Free energy of the repulsive lattice gas on the hyperhoneycomb lattice with two types of bond

The infinite hyperhoneycomb lattice has sites A, B, C and D in each cell (x,y,z). With a bare letter meaning cell 0, the bonds of type 1 are the translates of A–B, A–B(0,−1,0), A–D(0,0,−1), C–D and C–D(−1,0,0); those of type 2 are the translates of B–C. Each site holds n = 0 or 1 particles. The Boltzmann weight has a factor (1/10)^(nᵢnⱼ) for each bond of type 1, (1/2)^(nᵢnⱼ) for each bond of type 2 and 5^nᵢ for each site. Z sums these weights on a box of N sites with free boundaries. Bound p = lim (ln Z)/N, which is −βf per site.

Bounds are rounded outwards (lower ones down, upper ones up), and the gaps between them come from the printed numbers.

Give the states 0, 1 independent probabilities (41/42, 1/42) on A; (2/11, 9/11) on B; (12/13, 1/13) on C; (2/9, 7/9) on D. By Gibbs–Bogoliubov, p is at least any state's entropy plus its mean log weight, here 0.346888 + 0.044284 ln(1/10) + 0.015734 ln(1/2) + 0.424173 ln 5, so p ≥ 0.9166.

Order the sites by z, then y, then x, then letter, and write the weight as a product of one factor W per site, which depends on that site and on a few earlier ones, its shield. Summing over the last site turns its W into a number R(shield), and so on backwards, so each site multiplies Z by between min R and max R. Moving a positive factor from some sites in one W to their translates in another leaves p unchanged, and can make R more even. Each site is numbered 0, and its shield 1, 2, … is the first k of its list, but always includes those before the semicolon, with which it interacts.
A: B(0,−1,0), D(0,0,−1); D(0,1,−1), D(−1,0,0), D(0,2,−1), D(0,3,−1), D(0,−1,0), D(1,1,−1), B(1,−1,0), D(1,0,−1)
B: A; D(0,1,−1), D(−1,0,0), D(0,2,−1), D(0,3,−1), D(0,−1,0), D(1,1,−1), B(1,−1,0), D(1,0,−1), D(1,2,−1)
C: B, D(−1,0,0); D(0,−1,0), D(1,1,−1), B(1,−1,0), D(1,0,−1), D(1,−1,0), D(0,−2,0), D(2,1,−1), D(1,2,−1)
D: C; D(0,−1,0), D(1,1,−1), B(1,−1,0), D(1,0,−1), D(1,−1,0), D(0,−2,0), D(2,1,−1), D(1,2,−1), B(2,−1,0)

With nothing moved, only the sites that interact with site 0 matter.
A: W = (1/10)^(n₀n₁ + n₀n₂) · 5^n₀, so R(00) = 1 + 5 = 6, R(01) = R(10) = 1 + 1/2 = 3/2, R(11) = 1 + 1/20 = 21/20.
B: W = (1/10)^(n₀n₁) · 5^n₀, so R(0) = 1 + 5 = 6, R(1) = 1 + 1/2 = 3/2.
C: W = (1/10)^(n₀n₂) · (1/2)^(n₀n₁) · 5^n₀, so R(00) = 1 + 5 = 6, R(01) = 1 + 1/2 = 3/2, R(10) = 1 + 5/2 = 7/2, R(11) = 1 + 1/4 = 5/4.
D: W = (1/10)^(n₀n₁) · 5^n₀, so R(0) = 1 + 5 = 6, R(1) = 1 + 1/2 = 3/2.
Hence 21/20 × 3/2 × 5/4 × 3/2 ≤ e^(4p) ≤ 6 × 6 × 6 × 6, and 0.270 ≤ p ≤ 1.792.

At k = 1, move factors from 1 of A to 0 of B; 2 of A to 0 of D; 1 of B to 0 of A; 1 of C to 0 of B; 2 of C to 0 of D and 1 of D to 0 of C.
A: W = (1/10)^(n₀n₁ + n₀n₂) · 5^n₀ · (5/3)^(n₁ + n₂) · (3/8)^n₀, so R(00) = 1 + 15/8 = 23/8, R(01) = R(10) = 5/3 + 5/16 = 95/48, R(11) = 25/9 + 5/96 = 815/288.
B: W = (1/10)^(n₀n₁) · 5^n₀ · (3/5)^n₀ · (8/3)^n₁ · (3/4)^n₀, so R(0) = 1 + 9/4 = 13/4, R(1) = 8/3 + 3/5 = 49/15.
C: W = (1/10)^(n₀n₂) · (1/2)^(n₀ + n₀n₁) · 5^n₀ · (4/3)^n₁ · (7/3)^n₂, so R(00) = R(11) = 1 + 5/2 = 7/2, R(01) = 7/3 + 7/12 = 35/12, R(10) = 4/3 + 5/3 = 3.
D: W = (1/10)^(n₀n₁) · 5^n₀ · (3/5)^n₀ · (3/7)^n₀ · 2^n₁, so R(0) = 1 + 9/7 = 16/7, R(1) = 2 + 9/35 = 79/35.
Hence 95/48 × 13/4 × 35/12 × 79/35 ≤ e^(4p) ≤ 23/8 × 49/15 × 7/2 × 16/7, and 0.936 ≤ p ≤ 1.080.

At k = 2, move factors from 1 of A to 0 of B; 2 of A to 0 of D; 1 of B to 0 of A; 2 of B to 0 of D; 1 of C to 0 of B; 2 of C to 0 of D; 1 of D to 0 of C and 1,2 of A to 0,2 of B.
A: W = (1/10)^(n₀n₁ + n₀n₂) · 5^n₀ · (17/7)^(n₁ + n₂) · (3/8)^n₀ · (12/25)^(n₁n₂), so R(00) = 1 + 1.875 = 2.875, R(01) = R(10) = 2.429 + 0.455 = 2.884, R(11) = 2.831 + 0.053 = 2.884.
B: W = (1/10)^(n₀n₁) · 5^n₀ · (7/17)^n₀ · (8/3)^n₁ · (8/11)^n₂ · (19/25)^n₀ · (25/12)^(n₀n₂), so R(00) = 1 + 1.565 = 2.565, R(01) = 0.727 + 2.371 = 3.098, R(10) = 2.667 + 0.417 = 3.084, R(11) = 1.9394 + 0.6322 ≈ 2.572.
C: W = (1/10)^(n₀n₂) · (1/2)^(n₀n₁) · 5^n₀ · (25/19)^n₁ · (12/5)^n₂ · (20/39)^n₀, so R(00) = 1 + 100/39 = 139/39, R(01) = 12/5 + 8/13 = 196/65, R(10) = 25/19 + 1250/741 = 2225/741, R(11) = 60/19 + 100/247 = 880/247.
D: W = (1/10)^(n₀n₁) · 5^n₀ · (7/17)^n₀ · (11/8)^n₀ · (5/12)^n₀ · (39/20)^n₁, so R(00) = R(01) = 1 + 1.180 = 2.180, R(10) = R(11) = 1.950 + 0.230 = 2.180.
Hence, rounding outwards, 2.875 × 2.564 × 2225/741 × 2.179 ≤ e^(4p) ≤ 2.885 × 3.099 × 139/39 × 2.181, and 0.968 ≤ p ≤ 1.061.

Next, arbitrary moved factors are optimized for each side separately, the lower one by a local search. The upper bound is then the Markov entropy decomposition, which replaces the entropy per site by that of a site given its shield. Gaps are relative to Δ = p − 0.7350, the gain over uniformly random states, which is 0.279 at the midpoint of the best bounds.
k | shield states | p ≥ | p ≤ | gap/Δ | time
1 | 12 | 0.984 | 1.071 | 31% | 0.2 s
2 | 16 | 0.989 | 1.042 | 19% | 0.2 s
3 | 32 | 0.999 | 1.028 | 10% | 0.3 s
4 | 64 | 1.006 | 1.023 | 6.1% | 0.3 s
6 | 256 | 1.0107 | 1.0175 | 2.4% | 0.5 s
8 | 1,024 | 1.0116 | 1.0166 | 1.8% | 2 s
10 | 4,096 | 1.0121 | 1.0156 | 1.3% | 18 s

The Bethe approximation, 1.0136, is not excluded by the bounds. At k = 6, the upper bound is 1.792 with nothing moved, 1.0705 with one-site factors, 1.0212 with pairs, 1.0176 with triples and 1.0175 with four-site factors, as with all factors.

The local distribution that attains the k = 10 upper bound has, uncertified, ⟨nᵢnⱼ⟩ = 0.045 on type 1, ⟨nᵢnⱼ⟩ = 0.179 on type 2 and ⟨nᵢ⟩ = 0.411, against 0.035, 0.063 and 0.424 in the product state. With the weight 5^(nᵢ) changed to w^(nᵢ), w = 25/6 gives p ≤ 0.9421 and w = 6 gives p ≤ 1.0918. As p is convex in ln w, with slope ⟨nᵢ⟩, chords to p ≥ 1.0121 prove 0.383 ≤ ⟨nᵢ⟩ ≤ 0.438, averaged over sites.